A quantum dot of six unit cubes in two layers

Layer 1:
· · ·
A · ·
B · ·

Layer 2:
· · C
D E F
· · ·

Layers are stacked along z, with x to the right and y up the page. Bound the lowest eigenvalue λ of the continuum −∇² in the union of A to F, with ψ = 0 on its surface. How is the kinetic energy shared between the directions?

Bounds, including the ranges in percent, are rounded outwards (lower ones down, upper ones up). Gaps and those ranges come from the printed bounds.

Enlarging the dot lowers λ, so the enclosing 3×3×2 box gives λ ≥ π²(1/9 + 1/9 + 1/4) ≥ 4.660. The ball of the same volume 6, with a radius just under 1.1273, lies lower too (Faber–Krahn), so λ ≥ π²/1.1273² ≥ 7.766. Along a wall-to-wall chord of length ℓ, the kinetic energy is at least π²/ℓ² per unit probability. Summed over the axis-parallel chords through a point, 1/ℓ² is 1/9 + 1/4 + 1 = 49/36 in D and F; 1/4 + 1/4 + 1 = 3/2 in A; 1/9 + 1 + 1 = 19/9 in E; 1/4 + 1 + 1 = 9/4 in B and C. So λ ≥ 49π²/36 ≥ 13.43.

A plane section, which costs at least its own lowest level (certified separately), can replace two of the chords. Each cube then pays for its section and for the chord normal to it.

normal | sections and their lower bounds | a cheapest cube | λ ≥
x | ABD 9.58; CF 12.33; E 19.73 | D: 9.58 + π²/9 | 10.67
y | ADEF 9.35; B, C 19.73 | A: 9.35 + π²/4 | 11.81
z | CDEF 9.35; AB 12.33 | D: 9.35 + π²/4 | 11.81

The inscribed 3×1×1 box DEF gives λ ≤ 19π²/9 ≤ 20.84. A better trial state mixes the normalized ground states of four boxes, each extended by zero: u₁ on DEF (3×1×1, level 20.84), u₂ on AB (1×2×1, level 22.21), u₃ on AD (1×1×2, level 22.21) and u₄ on CF (1×2×1, level 22.21). Where they overlap, (∫uᵢuⱼ, ∫∇uᵢ·∇uⱼ) is (0.214, 2.89) for u₁u₃ and u₁u₄; (0.360, 5.34) for u₂u₃. These are rounded to the safe side, and ψ = 10u₁ + 4u₂ + 7u₃ + 5u₄ has ∫ψ² ≥ 261.52 and ∫|∇ψ|² ≤ 5075.54, so λ ≤ 19.41.

Hersch's method gives each shared face its own number p, and adds p∫ψ² over that face to the energy on one side and −p∫ψ² on the other, which changes nothing in total. Each cube then separates into intervals with these Robin coefficients at their ends (∞ at walls), and λ is at least the lowest cube's level. The table gives each interval's two coefficients and its ground state, with rounded constants and coordinates measured within the cube, and adds up the exact levels, each rounded down.

cube | x ends: ground state | y | z | level ≥
A | (∞, ∞): sin(πx) | (1.7, ∞): sin(2.22(1−y)) | (∞, −0.1): sin(1.50z) | 9.86 + 4.94 + 2.26 = 17.06
B | (∞, ∞): sin(πx) | (∞, −1.7): sinh(1.55y) | (∞, ∞): sin(πz) | 9.86 − 2.42 + 9.86 = 17.30
C | (∞, ∞): sin(πx) | (−1.7, ∞): sinh(1.55(1−y)) | (∞, ∞): sin(πz) | 9.86 − 2.42 + 9.86 = 17.30
D | (∞, 1.5): sin(2.17x) | (∞, ∞): sin(πy) | (0.1, ∞): sin(1.63(1−z)) | 4.72 + 9.86 + 2.66 = 17.24
E | (−1.5, 0.1): cosh(1.61(1−x) + 0.062) | (∞, ∞): sin(πy) | (∞, ∞): sin(πz) | −2.60 + 9.86 + 9.86 = 17.12
F | (−0.1, ∞): sin(1.50(1−x)) | (∞, 1.7): sin(2.22y) | (∞, ∞): sin(πz) | 2.26 + 4.94 + 9.86 = 17.06

Hence λ ≥ 17.06, set by A and F, which beats the planes' 11.81. Subdividing tightens this. Each row below uses the optimal p on its grid for the lower bound, and Rayleigh–Ritz with piecewise triquadratic functions for the upper one. Graded parts grow as 1:3:5 from both ends.

parts per side | numbers p | functions | lower | upper | gap/upper | time
1 | 5 | 11 | 17.18 | 18.79 | 8.6% | 10 ms
2 equal | 92 | 207 | 17.55 | 18.53 | 5.3% | 30 ms
4 equal | 944 | 2303 | 17.95 | 18.38 | 2.3% | 0.2 s
4 graded | 944 | 2303 | 18.06 | 18.37 | 1.7% | 0.2 s
6 graded | 3420 | 8591 | 18.18 | 18.34 | 0.87% | 0.9 s

Let T be the ground state's kinetic energy along one axis. Multiplying that term by t is the same as dividing lengths along the axis by √t, and the new level is at most 18.34 + (t − 1)T.

axis | t | lower | upper | hence
x | 0.64 | 15.36 | 15.63 | T ≤ 8.28
x | 1.44 | 19.70 | 19.94 | T ≥ 3.09
y | 0.64 | 15.17 | 15.42 | T ≤ 8.81
y | 1.44 | 20.66 | 20.98 | T ≥ 5.27
z | 0.64 | 15.45 | 15.66 | T ≤ 8.03
z | 1.44 | 19.87 | 20.22 | T ≥ 3.47

With 18.18 ≤ λ ≤ 18.34, T is 16% to 46% of λ along x (the best trial state has 32.1%), 28% to 49% of λ along y (the best trial state has 39.9%) and 18% to 45% of λ along z (the best trial state has 28.0%).